Borromean windows of AABC and its parts, in Gaussian wells

Particles move in the three-dimensional continuum at zero total momentum, with H = Σkᵢpᵢ² + gΣxᵢⱼ v(rᵢⱼ), p = −i∇ and v(r) = −exp(−r²). Here k = ħ²/2m is 1/5 for A, 1 for B and 1/5 for C, and x is 0 for AA, 1 for AB, 0.33 for AC and 0.8 for BC. Like particles are bosons. For AAB, AAC, ABC and AABC, numbered as written, bound the critical g above which H has negative spectrum. Which can be bound while none of their parts is?

Bounds are rounded outwards (lower ones down, upper ones up), which can only narrow a proved window. The table's ratios come from the printed bounds, and are also rounded outwards.

Counting nodes at zero energy shows that p² + gv first binds at g₀ ∈ [2.684, 2.6841]. So a pair binds at g₀(kᵢ + kⱼ)/x, which is in [3.220, 3.221] for AB, [3.253, 3.254] for AC and [4.026, 4.027] for BC.
If the kinetic energy T is at least Σaᵢⱼpᵢⱼ², with each pᵢⱼ conjugate to rᵢⱼ, then H ≥ 0 for g ≤ g₀ min(a/x). The naive shares (kᵢ + kⱼ)/(number of bodies − 1) drop each pair's overall motion, and Hall and Post's (kᵢ + kⱼ)(mᵢ + mⱼ)/Σm do not. Better still, take a simplex with squared edges Dᵢⱼ, put (Dⱼₗ − Dᵢₗ)/2Dᵢⱼ of each spectator's pₗ into pᵢⱼ, match T whenever pᵢ = −pⱼ and the rest vanish, and tune D until a is nearly proportional to x. Shares and their equations are exact rationals, used unrounded, and decimals of a/x are rounded down. In the other direction, a trial state has negative energy above g = ⟨T⟩/⟨−Σxv⟩.

AAB. For AB, the naive a/x = 3/5 gives 1.610, and Hall and Post's 0.6545 gives 1.756. Edges D₁₂ = 24 and D₁₃ = 26 give p₁₂ = (p₁ − p₂)/2 and p₁₃ = (p₁ − p₃)/2 + (1/26)p₂. Matching needs
a₁₂ + 0.4260 a₁₃ ≈ 0.4
(1/4) a₁₂ + 1.2899 a₁₃ ≈ 1.2
so T = 0.004 p₁₂² + 0.9295 (p₁₃² + p₂₃²). Now a/x ≥ 0.9295, and nothing binds up to 2.494. A Gaussian with ⟨r²⟩ ≈ (2.78, 3.00) has ⟨T⟩ ≤ 1.398 and ⟨Σxv⟩ ≤ −0.3849, so its energy is negative from g = 3.633.

AAC. For AC, the naive a/x = 20/33 gives 1.626, and Hall and Post's 0.8080 gives 2.168. Edges D₁₂ = 38 and D₁₃ = 26 give p₁₂ = (p₁ − p₂)/2 and p₁₃ = (p₁ − p₃)/2 − (3/13)p₂. Matching needs
a₁₂ + (361/338) a₁₃ = 2/5
(1/4) a₁₂ + (725/676) a₁₃ = 2/5
so T = (4/1815) p₁₂² + (676/1815) (p₁₃² + p₂₃²). Now a/x ≥ 1.128, and nothing binds up to 3.027. A Gaussian with ⟨r²⟩ ≈ (4.39, 3.00) has ⟨T⟩ ≤ 0.5599 and ⟨Σxv⟩ ≤ −0.1270, so its energy is negative from g = 4.409.

ABC. For AB, AC and BC, the naive a/x = (3/5, 20/33, 3/4) gives 1.610, and Hall and Post's (0.6545, 1.101, 9/11) gives 1.756. Edges D₁₂ = 58, D₁₃ = 35 and D₂₃ = 62 give p₁₂ = (p₁ − p₂)/2 + (27/116)p₃, p₁₃ = (p₁ − p₃)/2 + (2/35)p₂ and p₂₃ = (p₂ − p₃)/2 − (23/124)p₁. Matching needs
a₁₂ + 0.1961 a₁₃ + 0.4699 a₂₃ ≈ 1.2
0.0714 a₁₂ + a₁₃ + 0.0989 a₂₃ ≈ 0.4
0.5369 a₁₂ + 0.3104 a₁₃ + a₂₃ ≈ 1.2
so T ≈ 0.8323 p₁₂² + 0.2745 p₁₃² + 0.6679 p₂₃². Now a/x ≥ (0.8323, 0.8317, 0.8348), and nothing binds up to 2.232. A Gaussian with ⟨r²⟩ ≈ (3.20, 2.15, 3.46) has ⟨T⟩ ≤ 1.308 and ⟨Σxv⟩ ≤ −0.3999, so its energy is negative from g = 3.271.

AABC. For AB, AC and BC, the naive a/x = (2/5, 0.4040, 1/2) gives 1.073, and Hall and Post's (9/20, 25/33, 9/16) gives 1.207. Edges D₁₂ = 59, D₁₃ = 71, D₁₄ = 48 and D₃₄ = 69 give p₁₂ = (p₁ − p₂)/2, p₁₃ = (p₁ − p₃)/2 + (6/71)p₂ + (21/142)p₄, p₁₄ = (p₁ − p₄)/2 − (11/96)p₂ − (1/48)p₃ and p₃₄ = (p₃ − p₄)/2 − (1/6)(p₁ + p₂). Matching needs
a₁₂ + 0.3453 a₁₃ + 0.7554 a₁₄ ≈ 0.4
(1/4) a₁₂ + 1.3416 a₁₃ + 0.2801 a₁₄ + (4/9) a₃₄ ≈ 1.2
(1/4) a₁₂ + 0.1280 a₁₃ + 1.1485 a₁₄ + (1/9) a₃₄ ≈ 0.4
0.8395 a₁₃ + 0.4592 a₁₄ + a₃₄ ≈ 1.2
so T ≈ 0.001112 p₁₂² + 0.6707 (p₁₃² + p₂₃²) + 0.2215 (p₁₄² + p₂₄²) + 0.5353 p₃₄². Now a/x ≥ (0.6706, 0.6712, 0.6690), and nothing binds up to 1.795. A Gaussian with ⟨r²⟩ ≈ (2.82, 3.28, 2.35, 3.22) has ⟨T⟩ ≤ 1.722 and ⟨Σxv⟩ ≤ −0.6557, so its energy is negative from g = 2.627.

Sums of correlated Gaussians (their number and time in brackets) give upper bounds. The last column is the critical g relative to the g at which one of the cluster's pairs first binds, so it is at most 1.
cluster | critical g ≥ | ≤, small basis | ≤, large basis | ratio
AAB | 2.494 | 2.905 (8, 0.1 s) | 2.898 (32, 1.1 s) | [0.774, 0.900]
AAC | 3.027 | 3.261 (8, 0.1 s) | 3.230 (32, 0.8 s) | [0.930, 0.993]
ABC | 2.232 | 2.687 (8, 0.08 s) | 2.661 (32, 0.5 s) | [0.692, 0.827]
AABC | 1.795 | 2.263 (10, 0.2 s) | 2.253 (48, 4.2 s) | [0.557, 0.700]
AAB is bound with no bound part for 2.898 < g ≤ 3.220. AAC is bound with no bound part for 3.230 < g ≤ 3.253. ABC is bound with no bound part for 2.661 < g ≤ 3.220. AABC has negative spectrum before any pair does, but ABC is only excluded up to 2.232, so which of them binds first is undecided.